How small can Kr¹⁰⁺ be?

Kr¹⁰⁺ (iron-like krypton) has 26 electrons and a fixed nucleus, with H = Σᵢ(−½∇ᵢ² − 36/rᵢ) + W (continuum, nonrelativistic, atomic units), where W sums 1/rᵢⱼ over 325 pairs. What do bounds on energies prove about ⟨Σrᵢ⟩, ⟨Σrᵢ²⟩ and ⟨Σ1/rᵢ²⟩ in an exact ground state, of energy E?

Bounds are rounded outwards (lower ones down, upper ones up), as are the two percentages that pin ⟨Σ1/rᵢ²⟩. The gap and percentages come from the printed numbers.

The Hartree–Fock determinant [Ar] 3d⁸ ³F gives E ≤ −2715.6. So for an observable A and any number t, a lower bound L on H + tA gives, in the ground state, t⟨A⟩ ≥ L − E ≥ L + 2715.6. Smearing the 26 electrons to Gaussians of width s lowers their repulsion, and their difference from a screening charge (charges q shaped like exp(−r²/a²)) has a positive Coulomb energy. Dropping that square gives Onsager's inequality W ≥ Σᵢu(rᵢ) − D, with u(r) = maxₛ[Σq erf(r/√(a² + s²))/r − 1/(√(2π)s)] and D = ΣΣqq′/√(π(a² + a′²)). That leaves independent electrons, whose lowest levels we add up. At t = 0, (q, a) = (1.7, 0.042), (5.7, 0.12), (9.6, 0.33), (8.9, 0.55) gives D ≤ 904.48 (the unrounded sum of self-energies near 27.5, 108, 111, 57.5 and cross terms near 86.0, 55.4, 31.0, 176, 102, 150). At a few radii, with one term for each Gaussian and the smeared electron's self-energy last, adding the terms as rounded:

r | best s | u(r) | screened charge 36 − ru
0.02 | 0.029 | 36 + 52 + 33 + 18 − 14 = 125 | 33.5
0.05 | 0.037 | 27.0 + 48.6 + 32.4 + 18.2 − 10.8 = 115.4 | 30.2
0.1 | 0.053 | 16.4 + 41.0 + 31.5 + 18.0 − 7.5 = 99.4 | 26.1
0.2 | 0.088 | 8.5 + 26.9 + 28.4 + 17.3 − 4.5 = 76.6 | 20.7
0.5 | 0.18 | 3.40 + 11.39 + 18.05 + 13.85 − 2.22 = 44.47 | 13.8
1 | 0.40 | 1.70 + 5.70 + 9.54 + 8.57 − 1.00 = 24.51 | 11.5

Lower bounds on the filled levels of −½∇² − 36/r + u are 1s² −530.30, 2s² −78.54, 2p⁶ −72.70, 3s² −18.76, 3p⁶ −16.56, 3d⁸ −12.50, so E ≥ −1890.76 − 904.48 ≥ −2795.3. That gap, 79.7 or 2.9% of the upper bound's size, gets divided by t, so t can't be small, while a large t distorts the atom.

The virial theorem puts the kinetic energy at T ≤ 2795.3. Hardy's inequality gives ⟨Σ1/rᵢ²⟩ ≤ 8T ≤ 22363. Filling oscillator shells, 2 × 1.5 + 6 × 2.5 + 12 × 3.5 + 6 × 4.5 = 87, gives ⟨Σrᵢ²⟩ ≥ 87²/2T ≥ 1.35. Filling hydrogenic ones gives ⟨Σ1/rᵢ⟩ ≤ 2√((2/2 + 8/8 + 16/18)T) ≤ 180, so ⟨Σrᵢ⟩ ≥ 26²/180 ≥ 3.75. Adding tA to the one-electron potential, and refitting the screening, gives, around the best t:

A | t | L | ⟨A⟩
Σ1/rᵢ² | −0.02 | −2935.9 | ≤ 11015
Σ1/rᵢ² | −0.05 | −3213.5 | ≤ 9958
Σ1/rᵢ² | −0.1 | −4141.6 | ≤ 14260
Σ1/rᵢ² | 0.03 | −2625.3 | ≥ 3010
Σ1/rᵢ² | 0.07 | −2448.7 | ≥ 3812
Σ1/rᵢ² | 0.15 | −2193.5 | ≥ 3480
Σrᵢ | 50 | −2383.5 | ≥ 6.64
Σrᵢ | 100 | −2024.9 | ≥ 6.90
Σrᵢ | 200 | −1390.0 | ≥ 6.62
Σrᵢ² | 50 | −2612.8 | ≥ 2.05
Σrᵢ² | 100 | −2473.1 | ≥ 2.42
Σrᵢ² | 200 | −2244.7 | ≥ 2.35

With the term 100r², (q, a) = (1.6, 0.04), (5, 0.11), (11, 0.27), (8.4, 0.38) gives D ≤ 1114.97 and, per electron, the lower bounds 1s² −514.74, 2s² −63.45, 2p⁶ −57.76, 3s² 7.39, 3p⁶ 8.65, 3d⁸ 9.77, so H + tA ≥ −1358.10 − 1114.97 ≥ −2473.1. Hence ⟨Σrᵢ²⟩ ≥ (−2473.1 + 2715.6)/100 ≥ 2.42.

With the term 100r, (q, a) = (1.6, 0.039), (5.2, 0.11), (11, 0.26), (8.2, 0.37) gives D ≤ 1156.53 and, per electron, the lower bounds 1s² −506.86, 2s² −47.09, 2p⁶ −42.80, 3s² 29.97, 3p⁶ 30.83, 3d⁸ 31.43, so H + tA ≥ −868.34 − 1156.53 ≥ −2024.9. Hence ⟨Σrᵢ⟩ ≥ (−2024.9 + 2715.6)/100 ≥ 6.90.

The term −0.05/r² lowers the effective l of s states to √(¼ − 0.1) − ½ = −0.11. Then (q, a) = (1.8, 0.035), (6, 0.12), (9, 0.32), (9.2, 0.55) gives D ≤ 942.94 and, per electron, the lower bounds 1s² −695.94, 2s² −92.69, 2p⁶ −75.02, 3s² −21.16, 3p⁶ −16.87, 3d⁸ −12.45, so H + tA ≥ −2270.52 − 942.94 ≥ −3213.5. Hence ⟨Σ1/rᵢ²⟩ ≤ (−3213.5 + 2715.6)/(−0.05) ≤ 9958.

For comparison, per electron in the determinant's (not canonical) orbitals:

subshell | ⟨1/r²⟩ | ⟨r⟩ | ⟨r²⟩
1s | 2532 | 0.0424 | 0.00241
2s | 255 | 0.187 | 0.0412
2p | 84.5 | 0.161 | 0.0318
3s | 44.7 | 0.525 | 0.315
3p | 14.4 | 0.525 | 0.320
3d | 7.42 | 0.509 | 0.310
sum over all 26 | 6316 | 9.70 | 5.31

So ⟨Σ1/rᵢ²⟩, of which 1s supplies 80%, is pinned between 60% and 158% of the determinant's value. The bound on ⟨Σrᵢ⟩ reaches 71% (from T alone, 39%), and that on ⟨Σrᵢ²⟩, of which 3d supplies 47%, reaches 46% (from T alone, 25%). Neither gets an upper bound, since for t < 0 the energy is unbounded below.